The saturation field of the spin-(1, ½) Ising–Heisenberg two-leg ladder with single-ion anisotropy

Each cell n ∈ ℤ has spins aₙ and bₙ of lengths 1 and ½ (ħ = 1), and

H = H₀ − h Sᶻ_total, with H₀ = Σₙ [−aᶻₙaᶻₙ₊₁ − bᶻₙbᶻₙ₊₁ + 1.5 aₙ·bₙ + 0.25 (aᶻₙ)²].

Bracket h_sat, the least h at which the polarized state is a ground state.

Bounds and percentage ranges are rounded outwards (lower ends down, upper ends up), but values after ≈ are rounded to the nearest. Excesses come from the printed numbers.

The polarized state has ⟨H₀⟩ = −1 − 1/4 + 1.5 × 1/2 + 0.25 × 1 = −0.25 per cell. A magnon (one spin lowered by a step) of momentum k costs an eigenvalue of h + T, where the Hermitian matrix T has

T_aa = 1, T_bb = −0.5, T_ab = 0.75√2.

At every k, det(h + T) = h² + 0.5h − 1.625. The largest root in h is the same at every k (a flat band). Below it a magnon lowers the energy, so h_sat ≥ h₁ = (−1 + 3√3)/4 ≈ 1.04904.

For each spin let ν = s − Sᶻ and β = S⁺/√(2s). Then, summing the quadratic form over sites, H = const + β†(h + T)β + V, with

V = Σₙ [−ν(aₙ)ν(aₙ₊₁) − ν(bₙ)ν(bₙ₊₁) + 1.5 ν(aₙ)ν(bₙ) + (h + 1.5) ν(aₙ)(ν(aₙ) − 1)/2].

Magnons attract through ν(aₙ)ν(aₙ₊₁) and ν(bₙ)ν(bₙ₊₁), so h₁ might not suffice.

N magnons that change H₀ by E prove h_sat ≥ −E/N. A site named twice is lowered twice. On Bloch sums of the magnon pairs a₁a₂, a₁b₂, b₁a₂ and b₁b₂ with momentum 0, H₀ changes by [[1, 0.75√2, 0.75√2, 0], [0.75√2, 0.5, 0, 0.75√2], [0.75√2, 0, 0.5, 0.75√2], [0, 0.75√2, 0.75√2, −2]], with lowest level at most −2.8228, so h_sat ≥ 1.4114, above h₁. Each row below limits the span from the first magnon to the last, in sites ordered a₁, b₁, a₂, …, which cramps the larger N.

N | greatest span | states | momentum | mean span | h_sat ≥ | above h₁?
2 | 48 | 97 | 0 | 2.0 | 1.41143 | yes
3 | 24 | 600 | 0 | 4.0 | 1.54348 | yes
4 | 12 | 644 | 0 | 6.0 | 1.61062 | yes
5 | 8 | 404 | 0 | 7.8 | 1.57401 | yes
6 | 6 | 144 | 0 | 5.4 | 0.59319 | no

The four magnons favour b₁b₂b₃b₄ (63%), a₁b₂b₃b₄ (9.1%) and b₁b₂b₃a₄ (9.1%), with the rest spread over other configurations. A matrix-product state of bond dimension 8 has ⟨H₀⟩ ≤ −2.062669 and ⟨Sᶻ⟩ ≥ 0.499999 per cell, which gives h_sat ≥ (−0.25 + 2.062669)/(1.5 − 0.499999) ≥ 1.81266.

From above, H is the sum of the translates of

K = −aᶻ₁aᶻ₂ − bᶻ₁bᶻ₂ + (3/4) (a₁·b₁ + a₂·b₂) + (1/8) [(aᶻ₁)² + (aᶻ₂)²] − h[(1/2) (aᶻ₁ + aᶻ₂ + bᶻ₁ + bᶻ₂)],

whose polarized state lies below all its states with 1, 2, 3 and 4 magnons beyond h ≈ 1.049, 1.81953, 0.622 and 0.910 respectively (no larger number needs more than the highest of these), so h_sat ≤ 1.8196. Longer runs of sites, and added terms that cancel between translates, give these upper bounds:

best cluster tried of each length | equal shares | best terms added | excess over 1.81266 | time
a₁…b₂ | 1.8196 | 1.8196 | 0.38% | 0.07 s
a₁…a₃ | 1.958 | 1.81310 | 0.024% | 0.1 s
a₁…b₃ | 1.828 | 1.81310 | 0.024% | 0.2 s
a₁…a₄ | 1.908 | 1.81271 | 0.0028% | 2 s

So 1.81266 ≤ h_sat ≤ 1.81271, which exceeds h₁ by 72.7 to 72.8%. The lower bound comes from the matrix-product state, and the upper from the row a₁…a₄, by separate certificates that are not printed.

With coupling g on (aᶻₙ)², and 2, 3 and 4 magnons kept within spans of only 32, 16 and 10 sites, which can understate or hide their binding:

g | h₁ | reached at | from 2 to 4 magnons | best upper bound on a₁…b₃
0.125 | (−5 + √457)/16 ≈ 1.0236 | every k | 1.5966 (N = 4) | 1.8022
0.375 | (−3 + √409)/16 ≈ 1.0765 | every k | 1.6258 (N = 4) | 1.8251
0.5 | (−1 + √97)/8 ≈ 1.1061 | every k | 1.6424 (N = 4) | 1.8381
0.75 | √22/4 ≈ 1.1726 | every k | 1.6809 (N = 4) | 1.8684
1 | 1.25 | every k | 1.7286 (N = 4) | 1.9065